Quantum Max Cut on a polyhedron of 12 triangles and 3 quadrilaterals

On 11 qubits, hᵢⱼ = (1 − SWAPᵢⱼ)/2 projects on a singlet. Bound the top eigenvalue λ of Σ hᵢⱼ over the 24 edges 1–2, 1–4, 1–6, 2–3, 2–4, 2–7, 2–9, 3–4, 3–11, 4–5, 4–6, 4–11, 5–6, 5–11, 6–7, 6–10, 7–8, 7–9, 7–10, 8–9, 8–10, 9–10, 9–11, 10–11.

Bounds are rounded outwards (lower ones down, upper ones up). Percentages come from the printed bounds, and the share of λ that the matching achieves is rounded down.

Any state's score bounds λ from below. A maximum cut, {1,3,4,5,7,9,10} | {2,6,8,11}, misses 1–4, 3–4, 4–5, 7–9, 7–10, 9–10, and scores 18/2 as a product state. Singlets on the matching 2–9, 3–11, 4–5, 6–10, 7–8 leave 1/4 on the other edges, and score 5 + 19/4 = 9.75.

From above, a star of d edges has Σh ≤ (d+1)/2, so the positive parts of 2⟨h⟩ − 1 form a fractional matching. Its dual, yᵢ + yⱼ ≥ 1 with y = 1/2 on every vertex, gives λ ≤ (24 + 5.5)/2 = 14.75.

Squares of Hermitian operators are nonnegative, and expand by h² = h and {hᵢⱼ, hᵢₖ} = (hᵢⱼ + hᵢₖ − hⱼₖ)/2. Images are under the 6 symmetries generated by (1 3)(6 11)(7 9) and (2 6)(3 5)(9 10).
  (8 − 4(h₁,₂ + h₁,₆) − 5h₁,₄)² = 64 − 30(h₁,₂ + h₁,₆) − 35h₁,₄ − 10(h₂,₄ + h₄,₆) − 8h₂,₆, weight 3, 3 images
  (5 − 2(h₁,₂ + h₂,₃ + h₂,₇ + h₂,₉) − h₂,₄)² = 25 − 9(h₁,₂ + h₂,₃ + h₂,₇ + h₂,₉) − 5h₂,₄ − 2(h₁,₃ + h₁,₇ + h₁,₉ + h₃,₇ + h₃,₉ + h₇,₉) − (h₁,₄ + h₃,₄ + h₄,₇ + h₄,₉), weight 15, 3 images
  (7 − 4(h₇,₈ + h₈,₉ + h₈,₁₀))² = 49 − 24(h₇,₈ + h₈,₉ + h₈,₁₀) − 8(h₇,₉ + h₇,₁₀ + h₉,₁₀), weight 13
  (3 − 2(h₁,₂ + h₁,₄ + h₂,₄))² = 9 − 6(h₁,₂ + h₁,₄ + h₂,₄), weight 15, 6 images
  (3 − 2(h₂,₇ + h₂,₉ + h₇,₉))² = 9 − 6(h₂,₇ + h₂,₉ + h₇,₉), weight 30, 3 images
The weighted sum is ≥ 0, with constant 3×3×64 + 3×15×25 + 13×49 + 6×15×9 + 3×30×9 = 3958. Dropping non-edges, each coefficient of −h should reach 315:
  1–2, 1–6, 2–3, 3–11, 5–6, 5–11: 3×30 + 15×9 + 15×6 = 315
  1–4, 3–4, 4–5: 3×35 + 2×15×1 + 2×15×6 = 315
  2–4, 4–6, 4–11: 2×3×10 + 15×5 + 2×15×6 = 315
  2–7, 2–9, 6–7, 6–10, 9–11, 10–11: 15×9 + 30×6 = 315
  7–8, 8–9, 8–10: 13×24 = 312, short by 3 each
  7–9, 7–10, 9–10: 15×2 + 13×8 + 30×6 = 314, short by 1 each
Since h ≤ 1, λ ≤ (3958 + 12)/315 < 12.6032.

Diagonalization certifies 11.49985 ≤ λ ≤ 11.49986. Measured from the lower end, the stars are 28% off and these squares 9.6%. At level k of a hierarchy, a semidefinite program finds the best sum of squares of degree-k polynomials in Paulis or swaps:
  Pauli level 1 (16 moments): λ ≤ 15.5935, 36% off
  swap level 1 (208 moments): λ ≤ 11.7674, 2.3% off
  Pauli level 2 (208 moments, 0.2 s): λ ≤ 11.6538, 1.3% off
  swap level 1 plus products of two edges (1230 moments, 6 s): λ ≤ 11.49986, <0.001% off

Uncertified ⟨h⟩ at swap level 1 (in brackets, the top eigenstate), for one edge of each symmetry class: 0.58 (0.55) on 1–2, 0.61 (0.65) on 1–4, 0.20 (0.13) on 2–4, 0.56 (0.62) on 2–7, 0.58 (0.63) on 7–8, 0.26 (0.07) on 7–9. The relaxation puts 17.660 on the 55 pairs within {1…11}, where a total spin ≥ 1/2 allows (11 − 1)(11 + 3)/8 = 17.5. That constraint alone gives 11.7500, closing 7% of the gap.

Total spin 11/2 scores 0. For each lower total spin S, the top eigenvalue, and its bound from swap level 1 with ⟨hS²⟩ = S(S+1)⟨h⟩ imposed:
  S = 9/2, irrep [10,1], dimension 11 − 1 = 10: x/2 ≈ 3.866, where x² − 12x + 33 = 0; bound 3.890
  S = 7/2, irrep [9,2], dimension 55 − 11 = 44: 7.032; bound 7.184
  S = 5/2, irrep [8,3], dimension 165 − 55 = 110: 9.417; bound 9.596
  S = 3/2, irrep [7,4], dimension 330 − 165 = 165: 10.912; bound 11.085
  S = 1/2, irrep [6,5], dimension 462 − 330 = 132: 11.500; bound 11.722
Only S = 1/2 has a bound reaching λ.

By the printed squares alone, the matching achieves 9.75/12.6032 ≥ 77.3% of λ.